Quantum free energy of a curved valley at T = 1/3

With ħ and Boltzmann's constant 1, H = (p_x² + p_y²)/2 + V on the whole plane, and V = x² + 2y² + (1/4)(x² − (1/2)y)². Bound F = −T ln Z, where Z = tr e^(−H/T).

Bounds are rounded outwards (lower ones down, upper ones up), and the gaps between them come from the printed numbers, unless stated otherwise.

Expanded, V = (1/4)x⁴ − (1/4)x²y + x² + (33/16)y².

Take a Gaussian state centred at 0 with covariances [5/16, 0; 0, 1/4] in position and [5/6, 0; 0, 1] in momentum. By Wick, ⟨x⁴⟩ = 75/256, ⟨x²y⟩ = 0, ⟨x²⟩ = 5/16 and ⟨y²⟩ = 1/4, so ⟨H⟩ = 11/12 + 75/1024 + 5/16 + 33/64 = 5585/3072. The covariances' product has eigenvalues (n + ½)² = 1/4, 25/96, and those Bose occupations give the entropy S = Σ[(n + 1)ln(n + 1) − n ln n] ≈ 0.0575. Any state has ⟨H⟩ − TS ≥ F (Gibbs–Bogoliubov), so F ≤ 1.7989.

Oscillator states |n,m⟩ of frequencies 5/3 and 2 have ⟨H⟩ ≈ 0.13500n² + 1.5683n + 2.0313m + 1.7998, whose lowest values are 1.800, 3.503, 3.831, 5.476, 5.534, 5.862. By Peierls's inequality their Boltzmann factors sum to at most Z, so all those with n, m ≤ 17 together give F ≤ 1.7971.

From below, V = (7/6)x² + 2y² − (1/12)y − 1/36 + P with P = (1/4)(x² − (1/2)y − 1/3)² ≥ 0. Dropping P lowers every level, and leaves a harmonic well with floor −11/384 at (0, 1/48) and ω² = 7/3, 4. The floor plus Σ T ln(2 sinh(ω/2T)), about −0.02865 + 0.76034 + 0.99917, gives F ≥ 1.7308.

Golden–Thompson, tr e^(A+B) ≤ tr e^A e^B, puts F above its classical value: Z ≤ (T/2π) ∫e^(−V/T). The first factor is 0.05305, and interval arithmetic puts the integral at most 0.69501, so F ≥ 1.1001.

Jensen's inequality for paths about their centroid (Feynman–Hibbs) smears V with variance 1/(12T) = 1/4 into (1/4)x⁴ − (1/4)x²y + (11/8)x² + (33/16)y² − (1/16)y + 13/16. The same formula then bounds Z from below, with an integral of at least 0.05298, so F ≤ 1.9582.

Another split, picked for its gap in a larger basis, is V = 2x² + 2y² − (1/2)y − 1 + P with P = (1/4)(x² − (1/2)y − 2)². Now keep P, and let Π project on the harmonic well's states of few quanta. The levels of ΠHΠ bound F from above. Replacing P by the smaller PΠ(ΠPΠ)⁻¹ΠP (Bazley–Fox) bounds it from below, and changes only finitely many harmonic levels, so the rest sum exactly. Gaps are relative to the estimated mean energy above V's minimum, Δ ≈ 1.81.
quanta | states | F ≥ | F ≤ | gap/Δ | time
1 | 3 | 1.792 | 1.810 | 0.99% | <0.01 s
2 | 6 | 1.79396 | 1.79486 | 0.050% | <0.01 s
4 | 15 | 1.794045 | 1.794118 | 0.0040% | <0.01 s
6 | 28 | 1.7940505 | 1.7940546 | 0.00023% | <0.01 s
8 | 45 | 1.7940509 | 1.7940512 | 1.7×10⁻⁵% | 0.01 s
With 15 states the first levels lie in [1.7969, 1.7971], [3.476, 3.481], [3.8258, 3.8265], [5.36, 5.38], [5.502, 5.508], [5.8547, 5.8555]. With the first split, 45 states would leave an unrounded gap of 9.5×10⁻⁵% of Δ.

These are the bounds on F over a range of temperatures, with each simple method's parameters chosen anew.
T | harmonic: F ≥ | classical: F ≥ | 45 states | Gaussian: F ≤ | Peierls: F ≤ | Hibbs: F ≤
2/3 | 1.626 | 1.299 | [1.709, 1.710] | 1.717 | 1.715 | 1.738
1/3 | 1.730 | 1.100 | [1.794, 1.795] | 1.799 | 1.798 | 1.959
1/6 | 1.735 | 0.777 | [1.796, 1.797] | 1.802 | 1.800 | 2.538
1/12 | 1.735 | 0.503 | [1.796, 1.797] | 1.802 | 1.800 | 4.346